Searching for the best lower bound from a fixed number of operators: 2 electrons in 4 orbitals of BeO at 1.80 Å

BeO, with its nuclei 1.80 Å apart along z. We keep 2 electrons in 4 localized RHF/cc-pVTZ orbitals, and freeze the other 10. Filled in the mean field: 1 = σ(Be–O). Empty: 2 = px(Be), 3 = py(Be), 4 = pz(Be).

Let a_p and b_p remove an up and a down electron from orbital p, and E_pq = a_p†a_q + b_p†b_q. Then H = Σ h_pq E_pq + ½ Σ (pq|rs) (E_pq E_rs − δ_qr E_ps) is defined by these rounded integrals, with h_pq = h_qp and (pq|rs) = (qp|rs) = (rs|pq). Any others are set to zero. That can drop small repulsion integrals, apart from their mean field, which we add to h. With that and the rounding, this H is only a model of the active space. Energies are in millihartree.
h11 = −918, h22 = −534, h33 = −534, h44 = −493, h14 = −50
(11|11) = 460, (11|22) = 336, (11|33) = 336, (11|44) = 333, (22|22) = 358, (22|33) = 322, (22|44) = 328, (33|33) = 358, (33|44) = 328, (44|44) = 379
(12|12) = 39, (13|13) = 39, (14|14) = 45, (23|23) = 18, (24|24) = 20, (34|34) = 20
(11|14) = 50, (22|14) = 9, (33|14) = 9, (44|14) = −12
(12|24) = −6, (13|34) = −6

E₀ is the lowest energy of this finite-basis H for 2 electrons with total spin 0. ⟨H⟩ is linear in the moments γ_pq = ⟨E_pq⟩ and Γ(pq|rs) = ⟨E_pq E_rs⟩ − δ_qr γ_ps, the spin-free one- and two-electron reduced density matrices (RDMs). As H is real, we can take the state to be real, with γ_pq = γ_qp and Γ(pq|rs) = Γ(rs|pq) = Γ(qp|sr). Minimizing ⟨H⟩ over all values of the moments that meet a chosen set of necessary conditions is a semidefinite program, and gives a lower bound (the variational 2-RDM method, or bootstrap).

Our operators are the excitations E_pq, the triplet excitations M_pq = √6 b_p†a_q, the singlet pairs S_pq = b_q a_p + b_p a_q, the triplet pairs T_pq = √6 a_q a_p, the hole pairs S† and T†, and c_p = √2 a_p and c†. The square roots only clear fractions. Averaging a state over all directions of its spin leaves γ and Γ unchanged, so we always do so, for trial states too. Then γ and Γ determine the averages of our operators' products. Normal ordering gives
⟨E_pq†E_rs⟩ = δ_pr γ_qs + Γ(qp|rs)
⟨M_pq†M_rs⟩ = 3δ_pr γ_qs − Γ(qp|rs) − 2Γ(qs|rp)
⟨S_pq†S_rs⟩ = Γ(pr|qs) + Γ(ps|qr)
For holes, add 2δ_pq w_rs + 2δ_rs w_pq − δ_ps w_rq − δ_rq w_ps to each Γ(pq|rs), where w = δ − γ.

The N-representability conditions that we impose are:
- Sum rules, two for the number of electrons and one for the total spin: R = Σ γ_pp − 2, R_pq = Σ_r Γ(pq|rr) − γ_pq and V_pq = Σ_r Γ(pr|rq) − γ_pq are zero.
- Box bounds: 0 ≤ γ_pp ≤ 2, 0 ≤ Γ(pp|qq) ≤ 4, and any other γ is within ±1 and Γ within ±2.
- ⟨A†A⟩ ≥ 0 for each single operator A above.
- The square O†O has ⟨O†O⟩ ≥ 0 for every real combination O of the operators in a chosen basis, so that their moment matrix ⟨A†B⟩ is positive semidefinite. It has a block for each type of operator, and the constant 1 counts as type E. Complete blocks give the P (S, T), Q (S†, T†) and G (E, M) conditions. With only two electrons, P alone would already be exact.

This H is small enough to diagonalize, so we do that first. To make a trial state, we take the main kets of the exact lowest state, and optimize and round their amplitudes. This trial state, which we don't normalize, gives an upper bound. In its kets, pq creates the singlet pair a_p†b_q† + a_q†b_p†, and pp creates a_p†b_p†.
ψ = 200|11⟩ − 11|22⟩ − 11|33⟩ − 11|44⟩
Its energy is U ≈ −1382.762, and its correlation energy, counted from its first ket, is 6.8. The orbitals hold 1.98, 0.01, 0.01 and 0.01 electrons, each rounded separately. By the gap we mean U minus the lower bound, and by a gain or loss a rise or fall of the lower bound. We also solve with complete blocks beforehand, and use that bound and E₀ to judge our progress and decide when to stop.

We start with an empty basis. The bound is then −2128.

We may add 9 operators, and want the smallest gap. We first choose them greedily. At each step we look for single operators or small groups that would rule out the current minimizer, and shortlist them, mainly by cheap estimates that use ψ. We try each candidate by solving again, and keep the one that raises the bound most per operator. Those that we show or work through are picked afterwards: the winner, and a sample that favours large gains and violations. Choices are made before rounding, and ties or very near ties are broken arbitrarily. Gains, losses and computed bounds follow from the rounded gaps, so a very small gain or loss shows as zero. Moments, matrix entries, weights and other diagnostics are each rounded from unrounded values, so they can disagree in the last digits, or show as zero when small. Numbers are computed in floating point unless they are called proved. Proved bounds are rounded outwards, and the windows between them come from the printed numbers, as do percentages. By the minimizer we mean the optimal moments, taken near their analytic centre if they aren't unique.

The dual solution is a certificate: it writes ⟨H⟩ as the bound plus nonnegative terms, such as weighted squares. A term's slack is its value in ψ, so the slacks add up to the gap and show where the bound, or ψ, falls short. In a tight certificate, an operator's square can therefore have a large weight only if the operator nearly annihilates ψ. A certificate's split into squares isn't unique, so squares that we quote in different places can come from different splits.

Step 1. The gap is 745. We try 22 candidates, and show 8.
Terms with most slack, taking at most one from each block: 94(2 + Γ(11|14)) has 188; 94(1 − γ14) has 94.
(a) The minimizer has γ14 = 1 (0.00 in ψ; coefficient −100 in ⟨H⟩, counting every term with this moment), γ44 = 0 and Γ(14|41) = 0. For O = E14 − 0.6,
⟨O†O⟩ = [γ44 + Γ(14|41)] + 0.36 − 1.2γ14 = 0.00 + 0.36 − 1.20 = −0.84, against 0.37 in ψ.
Adding the constant and E14 would constrain γ14, whose box-bound term has slack 94. They gain 81.
(b) The minimizer has Γ(11|14) = −2 (0.00 in ψ; coefficient 100 in ⟨H⟩), γ11 = 2, Γ(11|11) = 2 and Γ(11|44) = 0. For O = M11 − M14,
⟨O†O⟩ = [3γ11 − 3Γ(11|11)] + [3γ44 − 2Γ(11|44) − Γ(14|41)] − 2[3γ14 − 3Γ(11|14)] = 0.00 + 0.00 − 18.00 = −18.00, against less than 0.1 in ψ.
Adding M11 and M14 would constrain Γ(11|14) and γ14, whose box-bound terms have slack 188 + 94 = 282. They gain 282.
(c) The minimizer has Γ(14|44) = 2 (0.00 in ψ; coefficient −24 in ⟨H⟩) and Γ(44|44) = 0. For O = M14 − 0.8 M11 + 0.6 M44,
⟨O†O⟩ = [3γ44 − 2Γ(11|44) − Γ(14|41)] + 0.64[3γ11 − 3Γ(11|11)] + 0.36[3γ44 − 3Γ(44|44)] − 1.6[3γ14 − 3Γ(11|14)] − 3.6Γ(14|44) + 0.96[Γ(11|44) + 2Γ(14|41)] = 0.00 + 0.00 + 0.00 − 14.40 − 7.20 + 0.00 = −21.60, against less than 0.1 in ψ.
Adding M11, M14 and M44 would constrain Γ(11|14), γ14 and Γ(14|44), whose box-bound terms have slack 188 + 94 + 60 = 342. They gain 342.
Gains from other candidates: E14 and E41 → 84; M14 and M44 → 60; S11 and S14 → 175; S11 and S44 → 87; S11† and S14† → 282.
We keep M11 and M14. Since M14 takes an electron from the nearly empty pz(Be), it nearly annihilates ψ, and its square averages to only 0.018 there. The new certificate has M14 in the square of M14 − 0.55 M11, with weight 29, and its cross terms with M14 supply 94 of the coefficient 100 of Γ(11|14) in ⟨H⟩.

In tables, O combines the new operators, and perhaps some already in the basis, so that its square has a negative average at the minimizer.

Step 2. The gap is 463. We try 22 candidates, and show 8.
The off-diagonal moments that lower the minimizer's energy most, relative to ψ, are Γ(14|14) = −2 (−0.11 in ψ; coefficient 45 in ⟨H⟩), Γ(12|12) = −2 (−0.11 in ψ; coefficient 39 in ⟨H⟩) and Γ(13|13) = −2 (−0.11 in ψ; coefficient 39 in ⟨H⟩).
The minimizer has Γ(14|14) = −2 (−0.11 in ψ; coefficient 45 in ⟨H⟩), γ11 = 2, γ44 = 0 and Γ(14|41) = 0. For O = E14 + 0.6 E41,
⟨O†O⟩ = [γ44 + Γ(14|41)] + 0.36[γ11 + Γ(14|41)] + 1.2Γ(14|14) = 0.00 + 0.72 − 2.40 = −1.68, against 0.59 in ψ.
Adding E14 and E41 would constrain Γ(14|14), whose box-bound term has slack 85. They gain 84.
Other candidates:
add | O | ⟨O†O⟩ | in ψ | gain
M13, M31 | M13 − 0.6 M31 | −5.0 | 1.8 | 75
M22 | M14 − M22 | −6.0 | 0.02 | 0
M41 | M14 − 0.6 M41 | −5.0 | 1.8 | 87
M44 | M14 + M44 | −12 | <0.1 | 60
S14, S44 | S14 − S44 | −8.0 | 0.01 | 60
S22, S33, S44 | S22 + S33 + S44 | −24 | 0.1 | 116
S11†, S44† | S11† + 0.6 S44† | −3.4 | 1.2 | 87
We keep M41, which moves an electron from σ(Be–O) to pz(Be) and flips its spin. To see why M14 and M41 go together, note that M14|44⟩ = −M41|11⟩. These kets have amplitudes −11 and 200 in ψ, so they cancel in M14 − 0.055 M41. Its square averages to 0 in ψ, against 0.018 for M14 alone. The new certificate has M41 in the square of M14 − 0.06 M41, with weight 126, and its cross terms with M41 supply all of the coefficient 45 of Γ(14|14) in ⟨H⟩.

Step 3. The gap is 376. We try 22 candidates, and show 10.
(a) The minimizer has Γ(13|34) = −1.00 (0.00 in ψ; coefficient −12 in ⟨H⟩), Γ(14|33) = −1.00 (0.00 in ψ; coefficient 18 in ⟨H⟩), γ33 = 0.00, γ44 = 0.01, Γ(11|44) = 0, Γ(14|41) = 0 and Γ(33|33) = 0. For O = M14 − M33,
⟨O†O⟩ = [3γ44 − 2Γ(11|44) − Γ(14|41)] + [3γ33 − 3Γ(33|33)] + 2[2Γ(13|34) + Γ(14|33)] = 0.03 + 0.00 − 6.00 = −5.97, against 0.02 in ψ.
Adding M33 gains 0.
(b) The minimizer has Γ(14|44) = 2 (0.00 in ψ; coefficient −24 in ⟨H⟩) and Γ(44|44) = 0.01. For O = E14 − E44,
⟨O†O⟩ = [γ44 + Γ(14|41)] + [γ44 + Γ(44|44)] − 2Γ(14|44) = 0.01 + 0.02 − 4.00 = −3.97, against 0.02 in ψ.
Adding E14 and E44 would constrain Γ(14|44), whose box-bound term has slack 60. They gain 60.
(c) The minimizer has Γ(12|12) = −2 (−0.11 in ψ; coefficient 39 in ⟨H⟩), Γ(11|11) = 1.99 and Γ(22|22) = 0. For O = S22 + 0.6 S11,
⟨O†O⟩ = 2Γ(22|22) + 0.72Γ(11|11) + 2.4Γ(12|12) = 0.00 + 1.43 − 4.80 = −3.37, against 1.2 in ψ.
Adding S11 and S22 would constrain Γ(12|12), whose box-bound term has slack 74. They gain 76.
Gains from other candidates: E12 and E21 → 72; M22 → 0; M44 → 60; S11 and S33 → 76; S22, S33 and S44 → 116; S14†, S22† and S44† → 82; S14†, S33† and S44† → 82.
We keep M44, which flips the spin in pz(Be). The new certificate has M44 in the square of M44 − 0.77 M11 + 0.14 M14 + …, with weight 33.

Step 4. The gap is 316. We try 22 candidates, and show 9.
Terms with most slack: 39(2 + Γ(12|12)) has 74; 39(2 + Γ(13|13)) has 74; 20(2 + Γ(24|24)) has 40.
(a) The minimizer has Γ(12|12) = −2 (−0.11 in ψ; coefficient 39 in ⟨H⟩), Γ(13|13) = −2 (−0.11 in ψ; coefficient 39 in ⟨H⟩), Γ(23|23) = −2 (0.01 in ψ; coefficient 18 in ⟨H⟩), γ11 = 1.99, γ22 = 0, γ33 = 0, Γ(11|11) = 1.99, Γ(22|22) = 0 and Γ(33|33) = 0. For O = S11† + 0.7 S22† + 0.7 S33†,
⟨O†O⟩ = [4 − 4γ11 + 2Γ(11|11)] + 0.49[4 − 4γ22 + 2Γ(22|22)] + 0.49[4 − 4γ33 + 2Γ(33|33)] + 2.8Γ(12|12) + 2.8Γ(13|13) + 1.96Γ(23|23) = 0.02 + 1.96 + 1.96 − 5.60 − 5.60 − 3.92 = −11.18, against 3.3 in ψ.
Adding S11†, S22† and S33† would constrain Γ(12|12), Γ(13|13) and Γ(23|23), whose box-bound terms have slack 74 + 74 + 36 = 184. They gain 156.
(b) The minimizer has Γ(13|43) = 2 (0.00 in ψ; coefficient −12 in ⟨H⟩), γ44 = 0.01, Γ(11|33) = 0, Γ(13|31) = 0, Γ(33|44) = 0 and Γ(34|43) = 0. For O = M13 + M34,
⟨O†O⟩ = [3γ33 − 2Γ(11|33) − Γ(13|31)] + [3γ44 − 2Γ(33|44) − Γ(34|43)] − 6Γ(13|43) = 0.00 + 0.03 − 12.00 = −11.97, against less than 0.1 in ψ.
Adding M13 and M34 would constrain Γ(13|43), whose box-bound term has slack 24. They gain 24, though neither helps alone.
Gains from other candidates: E13 and E31 → 73; M12 and M24 → 24; M13 and M31 → 76; M24 and M42 → 40; S22, S33 and S44 → 116; S22 and S44 → 40; S11† and S22† → 71.
We keep S11†, S22† and S33†.

Steps 5 and 6, showing only what we keep:
step | gap | add | O | ⟨O†O⟩ | in ψ | gain
5 | 160.3 | S44† | S22† + S33† + S44† | −12 | 12 | 60.8
6 | 99.5 | S14† | S14† − 0.6 S22† − 0.6 S33† | −7.8 | 2.9 | 47.8

With 9 operators added, the bound is −1434.5 and the gap is 51.7.

Later choices can make earlier ones redundant, so we next try swaps. We take out each of the added operators in turn, try up to 20 likely others in its place, and list the best of them. For up to seven rounds we make the best swap, unless it gains very little. After the first round, a table may show only the best swap and a random sample of the others.

Swap 1. The gap is 51.7.
Slack in each block or other part of the certificate, leaving out any that rounds to zero: box bounds 1, single operators 3, M 2, S† 46.
take out | gap without it | put in | gap then
M11 | 51.7 | – | –
M14 | 52.9 | – | –
M41 | 51.7 | – | –
M44 | 54.4 | M22 | 54.4
S11† | 210.1 | – | –
S14† | 99.5 | – | –
S22† | 211.5 | – | –
S33† | 211.5 | – | –
S44† | 112.3 | – | –
These swaps would gain very little, if anything, so we stop.

A greedy search favours the blocks that it has already opened. So for each block that lacks more than 4 operators at the start, we also try filling it first, and using the others only once it stops gaining. In both stages we undo any last steps that gain little per operator. These are the operators picked, with the gap after each:
Block E first: E14, E41 and E44 → 553; E11 → 462; the constant → 320; E12, E21, E24 and E42 → 183.2.
Block M first: M11 and M14 → 463; M41 → 376; M44 → 316; M12 and M21 → 240.4; M13 and M31 → 164.7; M24 → 140.7.
Block S first: S11 and S14 → 570; S22, S33 and S44 → 106.9; S12 and S24 → 106.9; S13 and S34 → 0.097.
Block S† first: S11† and S14† → 463; S22†, S33† and S44† → 81.9; S12† and S24† → 81.9; S13† and S34† → 52.1.
Block T first: we find no operator or small group in it that is worth adding.
Block T† first: T12† and T24† → 745; T13† and T34† → 664; M11 and M14 → 463; M41 → 376; M44 → 316.
We also try a beam search, with a tighter shortlist. It extends each basis by only its most promising candidates, and keeps the best four such bases of each size, counting those with equal gaps as one. It picks these, with the gap after each: S11 and S14 → 570; S22, S33 and S44 → 106.9; M11 and M14 → 0.097.

We can also work downwards, by completing blocks and then repeatedly dropping the new operators that the certificate needs least, until few enough are left:
blocks completed | new operators | gap with them all | left after pruning | gap
E | 17 | 10.78 | E12, E13, E14, E21, E31, E41, E42, E43, E44 | 131.6
M | 16 | 0.904 | M11, M12, M13, M14, M21, M31, M41, M42, M43 | 119.2
S | 10 | 0.097 | S11, S12, S13, S14, S22, S24, S33, S34, S44 | 0.097
all | 73 | 0.097 | S11, S12, S13, S14, S22, S24, S33, S34, S44 | 0.097
We also try completing block S†, but even that doesn't beat the greedy choice, so we don't prune it.

The best choice that we kept is M11, M14, S11, S14, S22, S33 and S44, with a gap of 0.097 against the greedy 51.7. It has 2 operators in common with the greedy choice.

Completing every block, which gives all of P, Q and G, would leave a gap of 0.097. Adding the T1 and T2 conditions as well, ⟨O†O + OO†⟩ ≥ 0 for every cubic O, would leave 0.097.

For a proof in whole numbers, we take the conditions that we chose, and leave out operators or split blocks wherever that loses little. We then search for whole numbers near their sum-of-squares certificate for 400⟨H⟩, by lattice reduction and simulated annealing, having found nothing good enough for 20⟨H⟩, 40⟨H⟩ or 100⟨H⟩. Each Gram matrix Z below is given by its lower triangle. It is positive semidefinite, since in Gaussian elimination every pivot is positive, and so Σ Z_AB ⟨A†B⟩ ≥ 0.

M11: 29736
M14: −6266 1326
Pivots: 29736, 5.6

S44: 75597
S22: 2000 67286
S33: 2000 1800 67286
S14: −3000 −1200 −1200 25335
S11: 4500 3900 3900 1 686
Pivots: 75597, 67233, 67188, 25180, 0.02

Single squares, with |O|² = O†O: 22409|S34|² + 22409|S24|²
Sum rules: −276572 R + 167836 R11 + 7200 R14 − 66572 R22 − 66572 R33 − 57385 R44 + 12000 V11 − 4800 V14 + 3600 V22 + 3600 V33 − 18009 V44
Subtract the averages of all these from 400⟨H⟩. For example, these coefficients of 400⟨H⟩ split as follows:
γ14: −40000 = −37596 (M) − 2400 (sum rules) − 4 (remainder)
Γ(11|14): 40000 = 37596 (M) + 4 (S) + 2400 (sum rules)
Γ(12|12): 15600 = 15600 (S)
Γ(12|21): 15600 = 15600 (sum rules)
Γ(12|24): −4800 = −4800 (sum rules)
Γ(13|13): 15600 = 15600 (S)
Γ(14|14): 18000 = 18000 (S)
Γ(23|23): 7200 = 7200 (S)
Γ(24|24): 8000 = 8000 (S)
Γ(34|34): 8000 = 8000 (S)
The remainder is −553144 − 4γ14 + 33136Γ(11|22) + 33136Γ(11|33) + 66Γ(11|44) + 261944Γ(22|33) + 232748Γ(22|44) + 232748Γ(33|44), which by the box bounds is at least −553148.
So E₀ ≥ −553148/400. The computed bound was −1382.859, so this shorter proof gives up 0.011.

With the trial state, we have proved −1382.870 ≤ E₀ ≤ −1382.762, a window of 0.108, or 1.6% of ψ's correlation energy. Our earlier diagonalization gave E₀ ≈ −1382.859, so the lower bound is off by 0.011 and the upper by 0.097.